Local energies for the Ising model in a tilted field on an open chain of four sites

The bonds ⟨ij⟩ are 1–2, 2–3, 3–4. With Pauli matrices, H = Σ J ZᵢZⱼ − Σ h Xᵢ − Σ b Zᵢ. Enclose the lowest eigenvalue E₀ for
  (a) J = 1; h = 3; b = 2
  (b) J = −2 on 2–3 and 1 elsewhere; h = 1 on sites 1, 4 and 4 elsewhere; b = 2
  (c) J = −1 on 2–3 and 1 elsewhere; h = 4; b = 2 on sites 1, 4 and 1 elsewhere

Bounds are rounded outwards (lower ones down, upper ones up). Percentages come from the rounded numbers as printed.

(a) No off-diagonal element is positive, so by Perron–Frobenius some ground state is nonnegative and has every symmetry. Up to the site permutation (1 4)(2 3), the amplitudes (with their weights) are ψ₁ on ↑↑↑↑ (1), ψ₂ on ↓↑↑↑ (2), ψ₃ on ↑↓↑↑ (2), ψ₄ on ↓↓↑↑ (2), ψ₅ on ↓↑↓↑ (2), ψ₆ on ↓↑↑↓ (1), ψ₇ on ↑↓↓↑ (1), ψ₈ on ↓↓↓↑ (2), ψ₉ on ↓↓↑↓ (2), ψ₁₀ on ↓↓↓↓ (1). The weight w counts the configurations that share an amplitude. H is symmetric for the squared norm Σ wψ², and ⟨H⟩ = Σ wψ(Hψ)/Σ wψ². On the amplitudes, H acts as
  (Hψ)₁ = −5ψ₁ − 6ψ₂ − 6ψ₃
  (Hψ)₂ = −3ψ₁ − 3ψ₂ − 3ψ₄ − 3ψ₅ − 3ψ₆
  (Hψ)₃ = −3ψ₁ − 5ψ₃ − 3ψ₄ − 3ψ₅ − 3ψ₇
  (Hψ)₄ = −3ψ₂ − 3ψ₃ + ψ₄ − 3ψ₈ − 3ψ₉
  (Hψ)₅ = −3ψ₂ − 3ψ₃ − 3ψ₅ − 3ψ₈ − 3ψ₉
  (Hψ)₆ = −6ψ₂ − ψ₆ − 6ψ₉
  (Hψ)₇ = −6ψ₃ − ψ₇ − 6ψ₈
  (Hψ)₈ = −3ψ₄ − 3ψ₅ − 3ψ₇ + 5ψ₈ − 3ψ₁₀
  (Hψ)₉ = −3ψ₄ − 3ψ₅ − 3ψ₆ + 3ψ₉ − 3ψ₁₀
  (Hψ)₁₀ = −6ψ₈ − 6ψ₉ + 11ψ₁₀
The row sums are −17, −15, −17, −11, −15, −13, −13, −7, −9, −1, so E₀ ≥ −17 (Gershgorin).

For any positive ψ, the lowest level is a weighted average of the entry-by-entry ratios Hψ/ψ, as the overlap of ψ with that nonnegative ground state shows. So the least ratio is a lower bound (Barta), while ⟨H⟩ is an upper bound. ψ = (6, 4, 5, 3, 4, 3, 3, 2, 2, 1) gives Hψ = (−84, −60, −73, −36, −51, −39, −45, −23, −27, −13), with ratios −14, −15, −14.6, −12, −12.75, −13, −15, −11.5, −13.5, −13. The least gives E₀ ≥ −15, and ⟨H⟩ = (−504 − 480 − 730 − 216 − 408 − 117 − 135 − 92 − 108 − 13)/(36 + 32 + 50 + 18 + 32 + 9 + 9 + 8 + 8 + 1) = −2803/203 ≤ −13.8078.

ψ = (19, 13, 16, 8, 11, 9, 10, 5, 6, 3) gives Hψ = (−269, −180, −224, −112, −153, −123, −136, −71, −75, −33), with ratios of about −14.16, −13.85, −14, −14, −13.91, −13.67, −13.6, −14.2, −12.5, −11. The least gives E₀ ≥ −71/5 = −14.2, and ⟨H⟩ = (−5111 − 4680 − 7168 − 1792 − 3366 − 1107 − 1360 − 710 − 900 − 99)/(361 + 338 + 512 + 128 + 242 + 81 + 100 + 50 + 72 + 9) ≤ −13.8895.

Hence −14.2 ≤ E₀ ≤ −13.8895, a gap of 3.5% of the trial energy's depth below the best unsymmetrized configuration (at −5). Numerically (uncertified) E₀ ≈ −13.9015, so the lower bound has 96% of the slack.

(b) Now
  (Hψ)₁ = −8ψ₁ − 2ψ₂ − 8ψ₃
  (Hψ)₂ = −ψ₁ − 6ψ₂ − 4ψ₄ − 4ψ₅ − ψ₆
  (Hψ)₃ = −4ψ₁ − 2ψ₃ − ψ₄ − ψ₅ − 4ψ₇
  (Hψ)₄ = −4ψ₂ − ψ₃ + 4ψ₄ − 4ψ₈ − ψ₉
  (Hψ)₅ = −4ψ₂ − ψ₃ − 4ψ₈ − ψ₉
  (Hψ)₆ = −2ψ₂ − 4ψ₆ − 8ψ₉
  (Hψ)₇ = −8ψ₃ − 4ψ₇ − 2ψ₈
  (Hψ)₈ = −4ψ₄ − 4ψ₅ − ψ₇ + 2ψ₈ − ψ₁₀
  (Hψ)₉ = −ψ₄ − ψ₅ − 4ψ₆ + 6ψ₉ − 4ψ₁₀
  (Hψ)₁₀ = −2ψ₈ − 8ψ₉ + 8ψ₁₀
The row sums are −18, −16, −12, −6, −10, −14, −14, −8, −4, −2, so E₀ ≥ −18.

ψ = (5, 3, 3, 2, 2, 2, 3, 2, 1, 1) gives Hψ = (−70, −41, −42, −16, −24, −22, −40, −16, −10, −4), with ratios of about −14, −13.67, −14, −8, −12, −11, −13.33, −8, −10, −4. The least gives E₀ ≥ −14, and ⟨H⟩ = (−350 − 246 − 252 − 64 − 96 − 44 − 120 − 64 − 20 − 4)/(25 + 18 + 18 + 8 + 8 + 4 + 9 + 8 + 2 + 1) = −1260/101 ≤ −12.4752.

ψ = (17, 7, 10, 3, 4, 4, 10, 3, 2, 2) gives Hψ = (−230, −91, −135, −40, −52, −46, −126, −34, −19, −6), with ratios of about −13.53, −13, −13.5, −13.33, −13, −11.5, −12.6, −11.33, −9.5, −3. The least gives E₀ ≥ −230/17 ≥ −13.5295, and ⟨H⟩ = (−3910 − 1274 − 2700 − 240 − 416 − 184 − 1260 − 204 − 76 − 12)/(289 + 98 + 200 + 18 + 32 + 16 + 100 + 18 + 8 + 4) ≤ −13.1238.

Hence −13.5295 ≤ E₀ ≤ −13.1238, a gap of 7.9% of the trial energy's depth below the best unsymmetrized configuration (at −8). Numerically E₀ ≈ −13.2327, so the lower bound has 73% of the slack.

(c) Now
  (Hψ)₁ = −5ψ₁ − 8ψ₂ − 8ψ₃
  (Hψ)₂ = −4ψ₁ − 3ψ₂ − 4ψ₄ − 4ψ₅ − 4ψ₆
  (Hψ)₃ = −4ψ₁ − 3ψ₃ − 4ψ₄ − 4ψ₅ − 4ψ₇
  (Hψ)₄ = −4ψ₂ − 4ψ₃ + 3ψ₄ − 4ψ₈ − 4ψ₉
  (Hψ)₅ = −4ψ₂ − 4ψ₃ − ψ₅ − 4ψ₈ − 4ψ₉
  (Hψ)₆ = −8ψ₂ − ψ₆ − 8ψ₉
  (Hψ)₇ = −8ψ₃ − 5ψ₇ − 8ψ₈
  (Hψ)₈ = −4ψ₄ − 4ψ₅ − 4ψ₇ + ψ₈ − 4ψ₁₀
  (Hψ)₉ = −4ψ₄ − 4ψ₅ − 4ψ₆ + 5ψ₉ − 4ψ₁₀
  (Hψ)₁₀ = −8ψ₈ − 8ψ₉ + 7ψ₁₀
The row sums are −21, −19, −19, −13, −17, −17, −21, −15, −11, −9, so E₀ ≥ −21.

ψ = (6, 5, 5, 3, 4, 4, 5, 3, 3, 2) gives Hψ = (−110, −83, −87, −55, −68, −68, −89, −53, −37, −34), with ratios of about −18.33, −16.6, −17.4, −18.33, −17, −17, −17.8, −17.67, −12.33, −17. The least gives E₀ ≥ −55/3 ≥ −18.3334, and ⟨H⟩ = (−660 − 830 − 870 − 330 − 544 − 272 − 445 − 318 − 222 − 68)/(36 + 50 + 50 + 18 + 32 + 16 + 25 + 18 + 18 + 4) = −4559/267 ≤ −17.0749.

ψ = (18, 13, 14, 8, 10, 10, 14, 8, 6, 5) gives Hψ = (−306, −223, −242, −140, −174, −162, −246, −140, −102, −77), with ratios of about −17, −17.15, −17.29, −17.5, −17.4, −16.2, −17.57, −17.5, −17, −15.4. The least gives E₀ ≥ −123/7 ≥ −17.5715, and ⟨H⟩ = (−5508 − 5798 − 6776 − 2240 − 3480 − 1620 − 3444 − 2240 − 1224 − 385)/(324 + 338 + 392 + 128 + 200 + 100 + 196 + 128 + 72 + 25) ≤ −17.1912.

Hence −17.5715 ≤ E₀ ≤ −17.1912, a gap of 3.1% of the trial energy's depth below the best unsymmetrized configuration (at −5). Numerically E₀ ≈ −17.2026, so the lower bound has 97% of the slack.